Magnetization curves of an Ising model on the half-garnet lattice, with J₁, J₂, J₃ and J₄

The infinite half-garnet lattice has sites (3,0,−2), (2,1,0), (−2,3,0), (0,2,1), (1,0,2), (0,−2,3), repeated with periods (4,4,4), (4,−4,4) and (−4,4,4), with metric R² = x² + y² + z². Each site has a spin σ = ±1, and H = Σ J σᵢσⱼ, counting each pair once, with couplings labelled by symmetry class.

class | R² | example | pairs per site
1 | 6 | (2,1,0) to (0,2,1) | 2
2 | 20 | (2,1,0) to (−2,3,0) | 2
3 | 22 | (−2,3,0) to (1,0,2) | 2
4 | 38 | (6,3,0) to (1,0,2) | 4

Bound the least energy per site E₀ at each magnetization M from 0 to 1, for (J₁, J₂, J₃, J₄) = (5, −2, 2, −1), (5, 1, 2, 1) and (6, −3, −4, 1).

With spatial averages M = ⟨σ⟩ and C = ⟨σᵢσⱼ⟩, the energy per site is E = 2J₁C₁ + 2J₂C₂ + 2J₃C₃ + 4J₄C₄. An inequality that holds in every state of a small cluster can be averaged over all the cluster's symmetry images. That makes it a linear constraint on these moments in any configuration, periodic or not. Below, a, b, c, … are the values on a cluster's sites, in order, and brackets give the classes of their pairs. Coexisting domains of two structures attain the chord between their points (M, E). Kanamori's method proves a chord to be E₀ by writing E minus the chord as a sum of nonnegative terms.

For (5, −2, 2, −1), E = 10C₁ − 4C₂ + 4C₃ − 4C₄. A search of periodic cells suggests these structures, with moments (M, C₁, C₂, C₃, C₄):
I: σ = +1 only where z ≡ 1 mod 2 (6-site cell); (−1/3, −1/3, 1, −1/3, −1/3); E = −22/3
II: σ = −1 only where x ≡ 1 mod 2 (6-site cell); (1/3, −1/3, 1, −1/3, −1/3); E = −22/3
III: σ = +1 everywhere; (1, 1, 1, 1, 1); E = 6

On the triangle a (3,0,−2), b (−2,3,0), c (1,0,2) [ac in class 2; bc in 3; ab in 4], ⟨(b+c−a)²⟩ = 3 − 2C₂ + 2C₃ − 2C₄ ≥ 1, as the sum is odd, so L₁ = 1 − C₂ + C₃ − C₄ ≥ 0.
On the triangle a (2,1,0), b (6,3,0), c (1,0,2) [ac in 1; ab in 2; bc in 4], (a−b+c)² ≥ 1 gives L₂ = 1 + C₁ − C₂ − C₄ ≥ 0.
On (3,0,−2), (2,1,0), (0,2,1) [ab, bc in 1; ac in 3], (a+b+c)² ≥ 1 gives L₃ = 1 + 2C₁ + C₃ ≥ 0.
Chord I–II is exact, as E + 22/3 = (2/3)L₁ + (10/3)L₂ + (10/3)L₃ ≥ 0.
On (2,1,0), (0,2,1) [in class 1], L₄ = ⟨(1−a)(1−b)⟩ = 1 − 2M + C₁ ≥ 0.
Chord II–III is exact, as E − (20M − 14) = 4L₁ + 10L₄ ≥ 0.

So in a field, with energy E − hM, M = 1/3 for 0 < h < 20 and M = 1 for h > 20. A linear program at fixed M also bounds E₀, starting from the range that the one-site moment leaves each term alone (Fréchet's inequalities). The table gives its bound at the M of II as larger clusters are admitted, and the gap there, relative to the 8 by which II beats a random arrangement with the same M, which has E = 2/3.

M | 1/3 | gap
each term alone (Fréchet) | −38/3 | 67%
plus L on ≤ 3 sites | −22/3 | 0

For (5, 1, 2, 1), E = 10C₁ + 2C₂ + 4C₃ + 4C₄. The candidates are:
IV: σ = −1 only where x ≡ 0, 1 mod 4 (6-site cell); (0, −1/3, 1/3, −1/3, −1/3); E = −16/3
II: M = 1/3, E = −4
V: σ = −1 only where x ≡ 3 mod 4 (6-site cell); (2/3, 1/3, 1/3, 1/3, 1/3); E = 20/3
III: M = 1, E = 20

On (3,0,−2), (−2,3,0), (0,2,1) [bc in 1; ac in 3; ab in 4], (a+b+c)² ≥ 1 gives L₅ = 1 + C₁ + C₃ + C₄ ≥ 0.
On (2,1,0), (0,2,1), (1,0,2) [all pairs in class 1], (a+b+c)² ≥ 1 gives L₆ = 1 + 3C₁ ≥ 0.
On a (3,0,−2), b (2,1,0), c (−2,3,0), d (0,2,1), e (1,0,2), f (0,−2,3) [ab, bd, be, cd, de, ef in 1; ae, bc, df in 2; ad, bf, ce in 3; ac, af, cf in 4], ⟨(a+b+c+d+e+f−1)²⟩ = 7 − 12M + 12C₁ + 6C₂ + 6C₃ + 6C₄ ≥ 1, so L₇ = 1 − 2M + 2C₁ + C₂ + C₃ + C₄ ≥ 0.
Chord IV–II is exact, as E − (4M − 16/3) = 2L₅ + (4/3)L₆ + 2L₇ ≥ 0.
On (6,3,0), (1,0,2) [in class 4], L₈ = ⟨(1−a)(1−b)⟩ = 1 − 2M + C₄ ≥ 0.
On (−2,3,0), (1,0,2) [in class 3], L₉ = ⟨(1−a)(1−b)⟩ = 1 − 2M + C₃ ≥ 0.
On the sites of L₇, ⟨(a+b+c+d+e+f−3)²⟩ = 15 − 36M + 12C₁ + 6C₂ + 6C₃ + 6C₄ ≥ 1, so L₁₀ = 7 − 18M + 6C₁ + 3C₂ + 3C₃ + 3C₄ ≥ 0.
Chord II–V is exact, as E − (32M − 44/3) = 6L₄ + 2L₈ + 2L₉ + (2/3)L₁₀ ≥ 0.
On (2,1,0), (−2,3,0) [in class 2], L₁₁ = ⟨(1−a)(1−b)⟩ = 1 − 2M + C₂ ≥ 0.
Chord V–III is exact, as E − (40M − 20) = 10L₄ + 4L₈ + 4L₉ + 2L₁₁ ≥ 0.
So M = 0 for 0 < h < 4, M = 1/3 for 4 < h < 32, M = 2/3 for 32 < h < 40 and M = 1 for h > 40.

For (6, −3, −4, 1), E = 12C₁ − 6C₂ − 8C₃ + 4C₄. The candidates are:
VI: σ = +1 only at (2,−1,−4), (−3,4,−2), (4,2,−1), (−2,−5,0), (−6,1,0), (0,2,1), (7,4,2), (0,−2,3), (−2,5,4), (4,6,5), (3,0,6), (1,0,10), with periods (8,0,−8), (0,8,−8), (8,8,8) (36-site cell); (−1/3, −1/3, 0, 2/3, −1/6); E = −10
VII: σ = −1 only at (2,−1,−4), (−3,4,−2), (4,2,−1), (−2,−5,0), (−6,1,0), (0,2,1), (7,4,2), (0,−2,3), (−2,5,4), (4,6,5), (3,0,6), (1,0,10), with periods (8,0,−8), (0,8,−8), (8,8,8) (36-site cell); (1/3, −1/3, 0, 2/3, −1/6); E = −10
III: M = 1, E = 2

On a (−2,−3,−4), b (−4,−2,−3), c (−3,−4,−2), d (−5,0,−2), e (−3,4,−2), f (−4,−6,−1), g (−4,2,−1), k (−6,1,0), l (2,1,0), m (0,−6,1), o (0,2,1), p (−1,−4,2), r (1,0,2), s (−1,4,2), t (0,−2,3), u (−2,−3,4), add these lines, whose means follow the arrows:
  6(cf + eg + mp + os) − 2(ac + gk + lo + pu) → 16C₁
  −(bg + cd + ot + pr) − 6(cp + es + fm + go) → −28C₂
  −(ad + bk + lt + ru) − 2(af + ek + ls + mu) − 6(cm + eo + fp + gs) → −36C₃
  3(am + el + fu + ks) + bp + ct + do + gr → 16C₄
  2(ap + cu + gl + ko) − (be + df + mr + st) − 2(cg + op) → 0, in a further class 4′, with R² = 38
Over 2¹⁶ states the least sum is −32, so L₁₂ = 8 + 4C₁ − 7C₂ − 9C₃ + 4C₄ ≥ 0.
On the sites of L₁₂, add:
  10(cf + eg + mp + os) + 2(ab + dk + lr + tu) − 3(ac + gk + lo + pu) → 36C₁
  −(bf + de + mt + rs) − 2(bg + cd + ot + pr) − 10(cp + es + fm + go) → −52C₂
  −3(ad + bk + lt + ru) − 4(af + ek + ls + mu) − 10(cm + eo + fp + gs) → −68C₃
  6(am + el + fu + ks) + 2(bp + ct + do + gr) + ag + ck + lp + ou → 36C₄
  3(ap + cu + gl + ko) − 2(be + cg + df + mr + op + st) → 0, in class 4′
  bm + ds + er + ft − 2(ak + lu) → 0, in a further class 5, with R² = 48
  bo + cr + dp + gt − 2(al + ku) → 0, in a further class 5′, with R² = 48
Over 2¹⁶ states the least sum is −64, so L₁₃ = 16 + 9C₁ − 13C₂ − 17C₃ + 9C₄ ≥ 0.
On a (2,−1,−4), b (4,−2,−3), c (4,6,−3), d (5,−4,−2), e (3,0,−2), f (5,4,−2), g (4,2,−1), k (2,1,0), l (−2,3,0), m (6,3,0), o (0,2,1), p (−1,−4,2), r (1,0,2), s (−1,4,2), t (0,−2,3), u (0,6,3), v (2,−1,4), add:
  2(ab + fm + ls + tv) + ek + gk + ko + kr → 12C₁
  −(ak + kl + km + kv) − 2(bg + ef + er + go + ot + rs) → −16C₂
  −2(ad + bk + cm + fk + ks + kt + lu + pv) − 3(ag + em + lr + ov) → −28C₃
  2(ao + el + gv + mr) → 8C₄
  2(bt + fs) − 2(cu + dp) → 0, in a further class 6, with R² = 52
Over 2¹⁷ states the least sum is −24, so L₁₄ = 6 + 3C₁ − 4C₂ − 7C₃ + 2C₄ ≥ 0.
Chord VI–VII is not proved: E + 634/63 = (166/63)L₆ + (2/21)L₁₂ + (8/21)L₁₃ + (2/21)L₁₄ ≥ 0 falls 4/63 short.
On (−5,0,−2), (0,2,1), (−1,−4,2) [ab in 4; bc in 4′; ac in 5′], (a+b−c)² ≥ 1 gives 1 + C₄ − C₄′ − C₅′ ≥ 0. On the tetrahedron a (3,0,−2), b (6,3,0), c (0,2,1), d (1,0,2) [cd in 1; ad in 2; ab, ac in 3; bd in 4; bc in 4′], ⟨(b+c+d−a−1)²⟩ = 5 − 4M + 2C₁ − 2C₂ − 4C₃ + 2C₄ + 2C₄′ ≥ 1, so 2 − 2M + C₁ − C₂ − 2C₃ + C₄ + C₄′ ≥ 0. On the tetrahedron a (−4,2,−1), b (2,1,0), c (−2,3,0), d (0,−2,3) [ac in 1; bc in 2; bd in 3; cd in 4; ab in 4′; ad in 5′], ⟨(a−b+c+d−1)²⟩ = 5 − 4M + 2C₁ − 2C₂ − 2C₃ + 2C₄ − 2C₄′ + 2C₅′ ≥ 1, so 2 − 2M + C₁ − C₂ − C₃ + C₄ − C₄′ + C₅′ ≥ 0. Adding these three with weights 1, 2 and 1 cancels C₄′ and C₅′ and leaves L₁₅ = 7 − 6M + 3C₁ − 3C₂ − 5C₃ + 4C₄ ≥ 0.
Chord VII–III is exact, as E − (18M − 16) = (33/4)L₄ + (3/4)L₁₂ + (1/4)L₁₅ ≥ 0.
So M = 1 for h > 18. This leaves out the structures next to an unproved chord. At M = 1/3 the linear program's bound, with Fréchet's inequalities always kept, drops from −10 to −394/39 without L₁₂ and −634/63 without L₁₅. No other single L matters there.

The searches whose results were kept took 2 s.